Completing the square for a linear rotor in an axial field

(a) A linear rotor has H = L² + V with V = 2 cos²θ + cos³θ, in units of its rotational constant. E₀ is its lowest energy. Bound E₀ from below by factorizing H, and from above by a trial state.
(b) As in (a), with V = 2 cos²θ + 6 cos³θ.
(c) As in (a), with V = 2 cos²θ + 16 cos³θ.

Bounds are rounded outwards (lower ones down, upper ones up). Gaps, and the percentages by which bounds miss, come from the rounded numbers as printed.

(a) The ground state has no node, so work among functions of θ alone. Here ∇²ψ = ψ″ + ψ′ cot θ, with weight sin θ. With c = cos θ ∈ [−1, 1], V = c³ + 2c².

For real W(θ), integrating ‖ψ′ + Wψ‖² by parts gives H = A†A + U, with A = d/dθ + W and U = V + div W − W², where div W = W′ + W cot θ. As A†A ≥ 0, E₀ ≥ inf U, and a number lies under U if the difference can be written with no negative term.

With W = ac sin θ, U = a²c⁴ + c³ + (−a² + 3a + 2)c² − a, and inf U is largest near a = −0.333. For W = −(c/3) sin θ,
  div W = 1/3 − c² and W² = c²/9 − c⁴/9
  U = c⁴/9 + c³ + 8c²/9 + 1/3
  U − 1/3 = c⁴/9 + c³ + 8c²/9 = c²(c + 1)(c/9 + 8/9) ≥ 0
so E₀ ≥ 1/3 > 0.3333.

Upper bound. The mean energy of any trial state is at least E₀. Take ψ = 1 − c/4, so that ψ′ = (1/4) sin θ. Averaging over the normalized measure, ⟨cⁿ⁺²⟩/⟨cⁿ⟩ = (n + 1)/(n + 3) and odd moments vanish, so ⟨c²⟩ = 1/3 and ⟨c⁴⟩ = 1/5. Then
  norm = ⟨c²/16 − c/2 + 1⟩ = 1/48 + 1 = 49/48
  kinetic = ⟨−c²/16 + 1/16⟩ = −1/48 + 1/16 = 1/24
  potential = ⟨c⁵/16 − 3c⁴/8 + 2c²⟩ = −3/40 + 2/3 = 71/120
and E₀ ≤ (1/24 + 71/120)/(49/48) = 152/245 < 0.6205.

A more flexible state does better. Take ψ = 1 − c/5 − 3c²/10, so that ψ′ = (3c/5 + 1/5) sin θ. With ⟨c⁶⟩ = 1/7 as well,
  norm = ⟨9c⁴/100 + 3c³/25 − 14c²/25 − 2c/5 + 1⟩ = 9/500 − 14/75 + 1 = 1247/1500
  kinetic = ⟨−9c⁴/25 − 6c³/25 + 8c²/25 + 6c/25 + 1/25⟩ = −9/125 + 8/75 + 1/25 = 28/375
  potential = ⟨9c⁷/100 + 3c⁶/10 − 8c⁵/25 − 38c⁴/25 + c³/5 + 2c²⟩ = 3/70 − 38/125 + 2/3 = 2129/5250
and E₀ ≤ (28/375 + 2129/5250)/(1247/1500) = 5042/8729 < 0.5777.

So 0.3333 ≤ E₀ ≤ 0.5777, a gap of 42% of the zero-point energy. Numerically (uncertified) E₀ ≈ 0.57529. On the same scale the lower bound misses it by 42%, and the upper bounds 0.6205 and 0.5777 by 7.9% and 0.42%. In the numerical state, ⟨A†A⟩ makes up 16% of E₀ − 1/3 and ⟨U − 1/3⟩ the other 84%.

(b) With c = cos θ ∈ [−1, 1], V = 6c³ + 2c².

With W = ac sin θ, U = a²c⁴ + 6c³ + (−a² + 3a + 2)c² − a, and inf U is largest near a = 1.33. For W = (4c/3) sin θ,
  div W = 4c² − 4/3 and W² = 16c²/9 − 16c⁴/9
  U = 16c⁴/9 + 6c³ + 38c²/9 − 4/3
  U + 4/3 = 16c⁴/9 + 6c³ + 38c²/9 = c²(c + 1)(16c/9 + 38/9) ≥ 0
so E₀ ≥ −4/3 > −1.34.

Upper bound. Take ψ = 1 − c, so that ψ′ = sin θ. Averaging over the normalized measure, ⟨cⁿ⁺²⟩/⟨cⁿ⟩ = (n + 1)/(n + 3) and odd moments vanish, so ⟨c²⟩ = 1/3 and ⟨c⁴⟩ = 1/5. Then
  norm = ⟨c² − 2c + 1⟩ = 1/3 + 1 = 4/3
  kinetic = ⟨−c² + 1⟩ = −1/3 + 1 = 2/3
  potential = ⟨6c⁵ − 10c⁴ + 2c³ + 2c²⟩ = −2 + 2/3 = −4/3
and E₀ ≤ (2/3 − 4/3)/(4/3) = −1/2 = −0.5.

A more flexible state does better. Take ψ = 1 − 4c/3 + 2c²/3, so that ψ′ = (4/3 − 4c/3) sin θ. With ⟨c⁶⟩ = 1/7 as well,
  norm = ⟨4c⁴/9 − 16c³/9 + 28c²/9 − 8c/3 + 1⟩ = 4/45 + 28/27 + 1 = 287/135
  kinetic = ⟨−16c⁴/9 + 32c³/9 − 32c/9 + 16/9⟩ = −16/45 + 16/9 = 64/45
  potential = ⟨8c⁷/3 − 88c⁶/9 + 136c⁵/9 − 88c⁴/9 + 2c³/3 + 2c²⟩ = −88/63 − 88/45 + 2/3 = −94/35
and E₀ ≤ (64/45 − 94/35)/(287/135) = −1194/2009 < −0.59.

So −1.34 ≤ E₀ ≤ −0.59, a gap of 22% of the zero-point energy (3.35). Numerically (uncertified) E₀ ≈ −0.654. On the same scale the lower bound misses it by 20%, and the upper bounds −0.50 and −0.59 by 4.6% and 1.9%. In the numerical state, ⟨A†A⟩ makes up 50% of E₀ + 4/3 and ⟨U + 4/3⟩ the other 50%.

(c) With c = cos θ ∈ [−1, 1], V = 16c³ + 2c².

With W = ac sin θ, U = a²c⁴ + 16c³ + (−a² + 3a + 2)c² − a, and inf U is largest near a = 3.77. For W = (11c/3) sin θ,
  div W = 11c² − 11/3 and W² = 121c²/9 − 121c⁴/9
  U = 121c⁴/9 + 16c³ − 4c²/9 − 11/3
  U + 8987/1296 = 121c⁴/9 + 16c³ − 4c²/9 + 4235/1296 = (c + 11/12)²[(121/9)(c − 467/1452)² + 190007/78408] + (97/324)(c + 11/24)² ≥ 0
so E₀ ≥ −8987/1296 > −6.94.

Upper bound. Take ψ = 1 − c, so that ψ′ = sin θ. Averaging over the normalized measure, ⟨cⁿ⁺²⟩/⟨cⁿ⟩ = (n + 1)/(n + 3) and odd moments vanish, so ⟨c²⟩ = 1/3 and ⟨c⁴⟩ = 1/5. Then
  norm = ⟨c² − 2c + 1⟩ = 1/3 + 1 = 4/3
  kinetic = ⟨−c² + 1⟩ = −1/3 + 1 = 2/3
  potential = ⟨16c⁵ − 30c⁴ + 12c³ + 2c²⟩ = −6 + 2/3 = −16/3
and E₀ ≤ (2/3 − 16/3)/(4/3) = −7/2 = −3.5.

A more flexible state does better. Take ψ = 1 − 7c + 7c², so that ψ′ = (7 − 14c) sin θ. With ⟨c⁶⟩ = 1/7 as well,
  norm = ⟨49c⁴ − 98c³ + 63c² − 14c + 1⟩ = 49/5 + 21 + 1 = 159/5
  kinetic = ⟨−196c⁴ + 196c³ + 147c² − 196c + 49⟩ = −196/5 + 49 + 49 = 294/5
  potential = ⟨784c⁷ − 1470c⁶ + 812c⁵ − 98c⁴ − 12c³ + 2c²⟩ = −210 − 98/5 + 2/3 = −3434/15
and E₀ ≤ (294/5 − 3434/15)/(159/5) = −2552/477 < −5.35.

So −6.94 ≤ E₀ ≤ −5.35, a gap of 21% of the zero-point energy (7.67). Numerically (uncertified) E₀ ≈ −6.335. On the same scale the lower bound misses it by 7.9%, and the upper bounds −3.50 and −5.35 by 37% and 13%. In the numerical state, ⟨A†A⟩ makes up 34% of E₀ + 8987/1296 and ⟨U + 8987/1296⟩ the other 66%.